N-representability conditions along a potential curve: starting from 4 electrons in 4 orbitals of the cation C=[NH+]C1=BN1

We compare three geometries.
A. The cation C₂H₄BN₂⁺ (SMILES C=[NH+]C1=BN1, with its heavy atoms numbered from the left). Bond lengths in Å: C3–N5 1.34.
B. The cation C₂H₄BN₂⁺, with its B–N5 bond stretched from 1.41 to 1.80 Å. Bond lengths in Å: C3–N5 1.29.
C. The cation C₂H₄BN₂⁺, with its B–N5 bond stretched from 1.41 to 2.20 Å. Bond lengths in Å: C3–N5 1.27.

We keep 4 electrons in 4 localized RHF/6-31G orbitals, and freeze the other 30. Filled in the mean field: 1 = π(C3–N5), 2 = sp(B). Empty: 3 = π*(C3–N5), 4 = p(B). At B, 2 = s(B).

H = Σ h_pq E_pq + ½ Σ (pq|rs)(E_pq E_rs − δ_qr E_ps), where E_pq = a_p†a_q + b_p†b_q, and a and b annihilate up and down electrons. Our bounds are for this finite model, defined by these rounded integrals, with h_pq = h_qp, (pq|rs) = (qp|rs) = (rs|pq) and all others zero. Repulsion integrals under 6 were replaced by their mean field. All energies are in millihartree. H leaves out the nuclear repulsion and the frozen electrons' energy, which change with the geometry, so only the gaps can be compared between geometries. Each integral is given at A/B/C.
h11 = −1766/−1666/−1614, h22 = −1452/−1490/−1495, h33 = −1288/−1285/−1261, h44 = −1350/−1348/−1349, h12 = 18/0/0, h13 = 81/27/−25, h14 = −21/−26/−24, h23 = 3/0/0, h34 = −52/−60/−57
(11|11) = 504/480/475, (11|22) = 270/244/225, (11|33) = 444/482/496, (11|44) = 345/295/269, (22|22) = 487/515/518, (22|33) = 254/238/223, (22|44) = 431/449/451, (33|33) = 523/529/542, (33|44) = 310/289/268, (44|44) = 472/475/478
(12|12) = 8/0/0, (13|13) = 116/144/153, (14|14) = 44/27/20, (23|23) = 8/0/0, (24|24) = 76/84/84, (34|34) = 19/14/10
(11|12) = −11/0/0, (11|13) = −69/−42/−22, (11|14) = −60/−49/−45, (11|23) = 20/0/0, (11|34) = 32/15/0, (22|12) = −6/0/0, (22|13) = −6/7/24, (22|14) = 50/45/40, (22|23) = −28/0/0, (22|34) = −9/−9/−11, (33|13) = 44/12/−14, (33|14) = −50/−54/−53, (33|23) = 29/0/0, (33|34) = −7/0/0, (44|12) = −7/0/0, (44|13) = −21/10/33, (44|14) = 42/43/41, (44|23) = −15/0/0, (44|34) = 0/−6/−9
(12|13) = 15/0/0, (12|24) = 18/15/12, (12|34) = −7/0/0, (13|14) = 27/17/11, (13|24) = −6/0/0, (13|34) = −41/−41/−35, (14|23) = −11/0/0, (14|34) = −15/0/0, (24|34) = −6/0/0

We want one set of conditions that bounds the energy E of the lowest singlet well at all three geometries. Which are needed where? The variational 2-RDM (two-electron reduced density matrix) lower bound, or bootstrap, is a semidefinite program. Its unknowns are the one- and two-body moments (expectation values), and it minimizes ⟨H⟩ under conditions that the true state meets. The moments that it finds, the minimizer, need not be those of any state. They can be taken real, and averaged over spin rotations and the changes of orbitals' signs that leave H unchanged. We start with the sum rules ⟨N⟩ = 4, ⟨E_pq N⟩ = 4⟨E_pq⟩ and ⟨S²⟩ = 0, and with ⟨O†O⟩ ≥ 0 for every O that removes two electrons (the P condition), adds two (Q) or moves one (G). At each step we try further conditions, going on to larger ones, up to a limit, if none gains much. We shortlist them by their results, and from that list keep the cheapest that lowers the largest gap at least two thirds as much as the best.

For orbital 1, say, n1 = E11, m1 = 2 − n1, S1 is its spin, and z1, s1 and d1 project on zero, single and double occupation. Numbers are computed in floating point unless they are called proved. Proved bounds are rounded outwards. Unproved energies and gains can be off by 1 in their last digit, as we round them so that they add up. Working uses the printed numbers, an expectation value given without working uses the unrounded moments, and a 0 may be a small number rounded.

The upper bounds come from trial states. Their main configurations are given as the number of electrons in each orbital, with their weights rounded down.
At A, the lowest singlet eigenvector is at −4415.236, with 2200 94.2%, 2002 3.0%, 0220 1.8%, 0211 0.29%, 1111 0.25%, 1210 0.14%.
At B, the lowest singlet eigenvector is at −4387.403, with 2200 92.1%, 2002 4.0%, 0220 3.2%, 0211 0.24%, 0022 0.13%, 2011 0.05%.
At C, the lowest singlet eigenvector is at −4374.886, with 2200 91.4%, 2002 4.3%, 0220 3.6%, 0211 0.20%, 0022 0.15%, 2011 0.12%.

Step 1. P, Q and G leave gaps of 2.331, 0.442 and 0.404.

We look at A. We show a few of the moments, rounded, in units of 10⁻⁴. We mostly pick ones that differ a lot from the trial state's, or that a test below depends on.
moment | meaning | trial state | minimizer
z1 | π(C3–N5) empty | 227 | 258
m1m2 | holes in π(C3–N5) times holes in sp(B) | 59 | 390
m1n4 | holes in π(C3–N5) times electrons in p(B) | 158 | 462
m2n3 | holes in sp(B) times electrons in π*(C3–N5) | 63 | 427
m2n4 | holes in sp(B) times electrons in p(B) | 1266 | 1418
E41² | a pair from π(C3–N5) to p(B) | −613 | −1007
E12E43 | electrons from sp(B) to π(C3–N5) and from π*(C3–N5) to p(B) | 283 | 343
Against the trial state, the minimizer changes the terms of H that move no electrons by +3.58. Among the others, it saves most on moving a pair from π(C3–N5) to p(B) (−1.73), then an electron from π(C3–N5) to p(B) (−1.56), then a pair from π(C3–N5) to π*(C3–N5) (−1.41).
With K = n3 + n4 electrons excited, ⟨K(K − 1)⟩/⟨K⟩ would be 1 for double excitations alone. It is 1.04 in the trial state and 1.51 in the minimizer, whose excitations come in larger bunches.

To find the numbered tests, we scan thousands of simple inequalities at the minimizer, and pick a few that it breaks, favouring short ones with a large estimated gain.

Erdahl's T2 condition is ⟨O†O + OO†⟩ ≥ 0 for any sum O of products of a creator followed by two annihilators. The three-body terms cancel. T2′ extends T2 by letting each of its two squares add its own single annihilators, on any of the same orbitals, to O.
(1) This tests the amplitude for moving two electrons from sp(B) and π*(C3–N5) to π(C3–N5) and p(B) with the T2′ operators u = a1E12, v = m1a2 and w = E34a1, writing (u,v) for ⟨u†v + vu†⟩.
(u,u) = ⟨m1 − z1 − 2 S1·S2⟩ = 539 − 258 − 2(−4) = 289
(v,v) = ⟨m1 + 2 z1⟩ = 539 + 2(258) = 1055
(w,w) = ⟨n4 + ½ m1n3 − ½ m1n4 − ½ n3n4 − 2 S3·S4⟩ = 742 + ½(983) − ½(462) − ½(411) − 2(−20) = 837
(u,v) = ⟨½ m1 + z1⟩ = ½(539) + 258 = 527.5
(u,w) = ⟨E12E43⟩ = 343
(v,w) = ⟨½ E12E43⟩ = ½(343) = 171.5
For O = 4u − 2v − w, (O,O) = 16(289) + 4(1055) + 837 − 16(527.5) − 8(343) + 4(171.5) = −817, which is impossible. The trial state gives 356.

(2) An odd number of electrons in π(C3–N5), sp(B) and p(B) leaves a net spin. With Y = m1 + m2 − n4 − 1 and T = S1 + S2 − S4, Y + 2Tz is odd, so its square is at least 1, and averaging over rotations gives 3Y² + 4T² ≥ 3.
⟨Y²⟩ = ⟨1 − m1 − m2 + 3 n4 + 2 z1 + 2 z2 + 2 d4 + 2 m1m2 − 2 m1n4 − 2 m2n4⟩ = 10000 − 539 − 774 + 3(742) + 2(258) + 2(340) + 2(363) + 2(390) − 2(462) − 2(1418) = 9855
⟨T²⟩ = ⟨¾ s1 + ¾ s2 + ¾ s4 + 2 S1·S2 − 2 S1·S4 − 2 S2·S4⟩ = ¾(23) + ¾(94) + ¾(16) + 2(−4) − 2(−1) − 2(10) ≈ 74
⟨3Y² + 4T² − 3⟩ = 3(9855) + 4(74) − 30000 = −139, which is impossible. The trial state gives 119. Mixing in 139/258 ≈ 54% of the trial state would repair it, so alone it can close at most that much of the gap.

We look at B.
moment | meaning | trial state | minimizer
m1m2 | holes in π(C3–N5) times holes in s(B) | 60 | 135
m2n3 | holes in s(B) times electrons in π*(C3–N5) | 78 | 153
n3n4 | electrons in π*(C3–N5) times electrons in p(B) | 89 | 157
E41² | a pair from π(C3–N5) to p(B) | −390 | −647
E42² | a pair from s(B) to p(B) | −4010 | −4041
Against the trial state, the minimizer changes the terms of H that move no electrons by +0.75. Among the others, it saves most on moving a pair from π(C3–N5) to p(B) (−0.69), then a pair from s(B) to p(B) (−0.26), then an electron from π(C3–N5) to p(B) (−0.24).

We look at C.
moment | meaning | trial state | minimizer
m1m2 | holes in π(C3–N5) times holes in sp(B) | 68 | 143
m1n4 | holes in π(C3–N5) times electrons in p(B) | 118 | 197
m2n3 | holes in sp(B) times electrons in π*(C3–N5) | 97 | 169
E41² | a pair from π(C3–N5) to p(B) | −304 | −606
E42² | a pair from sp(B) to p(B) | −4140 | −4169
Against the trial state, the minimizer changes the terms of H that move no electrons by +0.70. Among the others, it saves most on moving a pair from π(C3–N5) to p(B) (−0.61), then a pair from sp(B) to p(B) (−0.25), then an electron from π(C3–N5) to p(B) (−0.22).

T1 is like T2, but for products of three annihilators. Braces limit O to some orbitals. Three sets in braces give the orbitals for each of O's three factors. We can ask that a few orbitals have a positive reduced density matrix, with only the electron numbers and spins that the other orbitals can complete. Its higher moments are new unknowns, shared with any other condition on those orbitals.
A condition's cost is its number of Lagrange multipliers: one for an equation or inequality, and r(r + 1)/2 for each spin block with r rows, which makes 424 for P, Q and G. Its gain is the rise in the bound when we add it and solve again.
To search for good orbitals for a type of condition, we estimate the gains of many choices at one geometry, solve with up to three of the most promising, and list the best at that geometry. Other candidates may just take the orbitals of a numbered test. In all we solve with 15 conditions, and list 7.
condition | cost | gain at A | gain at B | gain at C | largest gap
(2) alone | 1 | 0.093 | 0.000 | 0.000 | 2.238
(1) with any coefficients | 6 | 0.200 | 0.000 | 0.000 | 2.131
T2 on {4}†{4}{1,3} | 13 | 0.140 | 0.000 | 0.000 | 2.191
density matrix of {3,4} | 15 | 0.106 | 0.000 | 0.028 | 2.225
density matrix of {1,3} | 15 | 0.050 | 0.007 | 0.018 | 2.281
(1) for every choice of orbitals | 24 | 0.182 | 0.000 | 0.000 | 2.149
T1 on {1,2,4} | 37 | 0.844 | 0.197 | 0.162 | 1.487
We keep T1 on {1,2,4}, and the gaps become 1.487, 0.245 and 0.242.

Step 2. The largest gap is at A.
moment | meaning | trial state | minimizer
m1m2 | holes in π(C3–N5) times holes in sp(B) | 59 | 270
m2n3 | holes in sp(B) times electrons in π*(C3–N5) | 63 | 297
m2n4 | holes in sp(B) times electrons in p(B) | 1266 | 1358
n3n4 | electrons in π*(C3–N5) times electrons in p(B) | 88 | 286
E41² | a pair from π(C3–N5) to p(B) | −613 | −885
⟨K(K − 1)⟩/⟨K⟩ is 1.37, against 1.04 in the trial state.

(3) This tests the amplitude for moving two electrons from sp(B) and π*(C3–N5) to π(C3–N5) and p(B) with the T2′ operators u = E34a2, v = E12a2 and w = m1a2.
(u,u) = ⟨n4 + ½ m2n3 − ½ m2n4 − ½ n3n4 − 2 S3·S4⟩ = 726 + ½(297) − ½(1358) − ½(286) − 2(−20) = 92.5
(v,v) = ⟨½ m1 + z2 − ½ m1m2⟩ = ½(517) + 332 − ½(270) = 455.5
(w,w) = ⟨m1 + 2 z1⟩ = 517 + 2(245) = 1007
(u,v) = ⟨½ E12E43⟩ = ½(351) = 175.5
(u,w) = ⟨E43m1⟩ = 230
(v,w) = ⟨½ m2E21 + ½ E21m1⟩ = ½(46) + ½(31) = 38.5
For O = 9u − 3v − 2w, (O,O) = 81(92.5) + 9(455.5) + 4(1007) − 54(175.5) − 36(230) + 12(38.5) = −1675, which is impossible. The trial state gives 1917. So alone it can close at most 1675/3592 ≈ 47% of the gap.

Doublet or quartet limits O to that spin.
We solve with 15 conditions, and list 7.
condition | cost | gain at A | gain at B | gain at C | largest gap
(3) alone | 1 | 0.046 | 0.000 | 0.000 | 1.441
quartet T2 on {2}†{1,3}{2,3} | 6 | 0.019 | 0.000 | 0.000 | 1.468
T2 on {1}†{1}{2,4} | 13 | 0.007 | 0.000 | 0.000 | 1.480
density matrix of {1,3} | 15 | 0.013 | 0.009 | 0.026 | 1.474
T1 on {2,3,4} | 37 | 0.155 | 0.001 | 0.004 | 1.332
density matrix of {1,3,4} | 78 | 0.907 | 0.239 | 0.227 | 0.580
T2 on {1,2,3}†{1}{1,3,4} | 141 | 0.624 | 0.064 | 0.033 | 0.863
We keep the density matrix of {1,3,4}, and the gaps become 0.580, 0.006 and 0.015.

Step 3. The largest gap is at A.
moment | meaning | trial state | minimizer
z2 | sp(B) empty | 310 | 325
m1m2 | holes in π(C3–N5) times holes in sp(B) | 59 | 111
m2n3 | holes in sp(B) times electrons in π*(C3–N5) | 63 | 125
E31² | a pair from π(C3–N5) to π*(C3–N5) | −2698 | −2746
E12E43 | electrons from sp(B) to π(C3–N5) and from π*(C3–N5) to p(B) | 283 | 322

(4) This tests the amplitude for moving two electrons from sp(B) and π*(C3–N5) to π(C3–N5) and p(B) with the T2′ operators u = a2E21, v = m2a1 and w = E43a2.
(u,u) = ⟨m2 − z2 − 2 S1·S2⟩ = 679 − 325 − 2(−11) = 376
(v,v) = ⟨m2 + 2 z2⟩ = 679 + 2(325) = 1329
(w,w) = ⟨n3 − ½ m2n3 + ½ m2n4 − ½ n3n4 − 2 S3·S4⟩ = 475 − ½(125) + ½(1315) − ½(138) − 2(−31) = 1063
(u,v) = ⟨½ m2 + z2⟩ = ½(679) + 325 = 664.5
(u,w) = ⟨E12E43⟩ = 322
(v,w) = ⟨½ E12E43⟩ = ½(322) = 161
For O = 13u − 6v − 3w, (O,O) = 169(376) + 36(1329) + 9(1063) − 156(664.5) − 78(322) + 36(161) = −2027, which is impossible. The trial state gives 1346. So alone it can close at most 2027/3373 ≈ 60% of the gap.

We solve with 11 conditions, and list 6.
condition | cost | gain at A | gain at B | gain at C | largest gap
(4) alone | 1 | 0.017 | 0.000 | 0.000 | 0.563
(4) with any coefficients | 6 | 0.018 | 0.000 | 0.000 | 0.562
density matrix of {1,2} | 15 | 0.000 | 0.000 | 0.000 | 0.580
T2 on {1,2}†{1}{3,4} | 46 | 0.139 | 0.000 | 0.000 | 0.441
quartet T2 on {1,3}†{1,2,3}{2,3,4} | 78 | 0.416 | 0.000 | 0.000 | 0.164
T1 on {1,3,4}{2,3,4}{2,3,4} | 163 | 0.480 | 0.005 | 0.007 | 0.100
We keep quartet T2 on {1,3}†{1,2,3}{2,3,4}, and the gaps become 0.164, 0.006 and 0.015.

The non-parallelity error, the largest gap less the smallest, has gone from 1.927 to 0.158. For comparison, P, Q and G would leave 0.055, 0.007 and 0.008 with all of T1 at a cost of 220, or 0.000, 0.000 and 0.000 with all of T2′ at a cost of 2928.

For the conditions that we kept, the Lagrange multipliers write H as a constant plus terms with nonnegative expectation values (a sum-of-squares certificate, too long to print). Rounding them and the trial states, checking in exact arithmetic and rounding the result outwards proves −4415.401 ≤ E(A) ≤ −4415.236, −4387.409 ≤ E(B) ≤ −4387.402 and −4374.901 ≤ E(C) ≤ −4374.885.
Evaluating the certificate in the trial state shows where the remaining gap at A is, rounded so as to add up: 0.028 in P, 0.053 in Q, 0.050 in G, 0.020 in the density matrix of {1,3,4} and 0.013 in quartet T2 on {1,3}†{1,2,3}{2,3,4}. The other condition has under 0.001.